Bottom of the lowest band, from local energies, in a monoclinic lattice with space group P2₁/m

A particle in the infinite continuum has H = −∇² + V, where

V = 0.3 C₁ − 0.3 C₂ + 0.2 C₃
C₁ = cos x
C₂ = sin x sin y
C₃ = cos z

The coordinates are the phases bᵢ·r of the cell's reciprocal basis, so ∇² = ∂x² + 0.5∂x∂z + 0.75∂y² + 2∂z², with energies in units of ħ²b₁²/2m. Reciprocal vectors G = (h, j, l) have integer entries, and |G|² = h² + 0.5hl + 0.75j² + 2l². Bound the least energy E₀, which is measured from V's mean.

Bounds are rounded outwards (lower ones down, upper ones up). Percentages come from the printed numbers.

Term by term V ≥ −(0.3×1 + 0.3×1 + 0.2×1) = −0.8, and subdividing the cell proves V ≥ v = −0.625. To improve on E₀ ≥ −0.625, write H = (∇ + ∇S)†·(∇ + ∇S) + ε, with S real and periodic. Here ε = V + ∇²S − |∇S|² is the local energy of exp(−S). The first term is nonnegative and annihilates exp(−S), so min ε ≤ E₀ ≤ max ε (Barta).

Build S from C₁, C₂ and C₃. Each symmetrized wave C below has −∇²C = tC, so its coefficient in ∇Cᵢ·∇Cⱼ is that in CᵢCⱼ times (tᵢ + tⱼ − t)/2.

wave | t | size at most
C₁ | 1 | 1
C₂ | 1.75 | 1
C₃ | 2 | 1
C₄ = cos(x − z) | 2.5 | 1
C₅ = cos 2y | 3 | 1
C₆ = sin(x − z) sin y | 3.25 | 1
C₇ = cos(x + z) | 3.5 | 1
C₈ = cos 2x | 4 | 1
C₉ = sin(x + z) sin y | 4.25 | 1
C₁₀ = sin 2x sin y | 4.75 | 1
C₁₁ = cos 2x cos 2y | 7 | 1
C₁₂ = cos 2z | 8 | 1

C₁² = 1/2 + (1/2) C₈, so |∇C₁|² = 1/2 − (1/2) C₈
C₁C₂ = (1/2) C₁₀, so ∇C₁·∇C₂ = −(1/2) C₁₀
C₁C₃ = (1/2) C₄ + (1/2) C₇, so ∇C₁·∇C₃ = (1/8) C₄ − (1/8) C₇
C₂² = 1/4 − (1/4) C₅ − (1/4) C₈ + (1/4) C₁₁, so |∇C₂|² = 7/16 − (1/16) C₅ + (1/16) C₈ − (7/16) C₁₁
C₂C₃ = (1/2) C₆ + (1/2) C₉, so ∇C₂·∇C₃ = (1/8) C₆ − (1/8) C₉
C₃² = 1/2 + (1/2) C₁₂, so |∇C₃|² = 1 − C₁₂

For S = s₁C₁ + s₂C₂ + s₃C₃, ε has mean −0.5 s₁² − 0.4375 s₂² − s₃², and its terms include C₁ times 0.3 − s₁, C₂ times −0.3 − 1.75 s₂ and C₃ times 0.2 − 2 s₃.

The coefficients 0.3, −6/35 and 0.1 would make ∇²S cancel V. Tuned for a term-by-term estimate, S = 0.3 C₁ − 0.17 C₂ + 0.1 C₃ gives
ε = −0.06764375 − 0.0025 C₂ − 0.0075 C₄ + 0.00180625 C₅ + 0.00425 C₆ + 0.0075 C₇ + 0.04319375 C₈ − 0.00425 C₉ − 0.051 C₁₀ + 0.01264375 C₁₁ + 0.01 C₁₂.
The waves add up to at most 0.14465 in size, so E₀ ≥ −0.2123.

Tuned for the true minimum, S = 0.24 C₁ − 0.15 C₂ + 0.094 C₃ gives
ε = −0.04747975 + 0.06 C₁ − 0.0375 C₂ + 0.012 C₃ − 0.00564 C₄ + 0.00140625 C₅ + 0.003525 C₆ + 0.00564 C₇ + 0.02739375 C₈ − 0.003525 C₉ − 0.036 C₁₀ + 0.00984375 C₁₁ + 0.008836 C₁₂.
At (π/2, π/2, π/2), ε ≈ −0.1241, and subdivision proves −0.1270 ≤ ε ≤ 0.083 everywhere.

Since min ε is concave in S, it can be maximized numerically, and then proved by subdivision. The listed waves join S in order of their terms' sizes in the last ε above. The shortfall is measured from the upper end of −0.065456 ≤ E₀ ≤ −0.065455, which Ritz's method and a Schur complement give in 621 fully symmetric functions (the ground state is positive, so it has that symmetry).

waves in S | rounded coefficients of C₁, C₂, C₃ | E₀ ≥ | relative shortfall | time
C₁, C₂ and C₃ | 0.24, −0.15, 0.094 | −0.1270 | 94% | 84 ms
+ C₈, C₁₀ | 0.28, −0.16, 0.094 | −0.0998 | 52% | 0.1 s
+ C₄, C₁₁, C₁₂ | 0.28, −0.17, 0.098 | −0.0811 | 24% | 0.2 s
+ C₅, C₆, C₇, C₉ | 0.28, −0.17, 0.099 | −0.0732 | 12% | 0.6 s
+ 12 more from the previous row's ε | 0.29, −0.17, 0.100 | −0.0669 | 2.2% | 2.3 s
+ 24 more from the previous row's ε | 0.29, −0.17, 0.100 | −0.06558 | 0.19% | 1.1 s

Second-order perturbation theory gives −0.3²×(1/2)/1 − 0.3²×(1/4)/1.75 − 0.2²×(1/2)/2 ≈ −0.06786, which is provably too low, by about 3.7% of |E₀|.

Scale V by λ, and compare the first row's bound and relative shortfall with those of the Schur complement on the 4 functions of least t, which lowers λV among the rest to a floor proved afresh for each λ. Barta's bounds use the unrounded coefficients.

λ | E₀ at most | floor of λV | rounded coefficients in S | Barta | Schur
0.25 | −0.00423087 | −0.157 | 0.073, −0.042, 0.025 | −0.00960 (127%) | −0.00423113 (0.0061%)
1 | −0.065455 | −0.625 | 0.24, −0.15, 0.094 | −0.1270 (94%) | −0.06571 (0.39%)
4 | −0.785 | −2.5 | 0.57, −0.42, 0.29 | −1.104 (41%) | −0.955 (22%)
16 | −5.77 | −9.99 | 1.2, −1.0, 0.69 | −6.66 (15%) | −9.58 (66%)

Barta's bound is the higher only at λ = 16.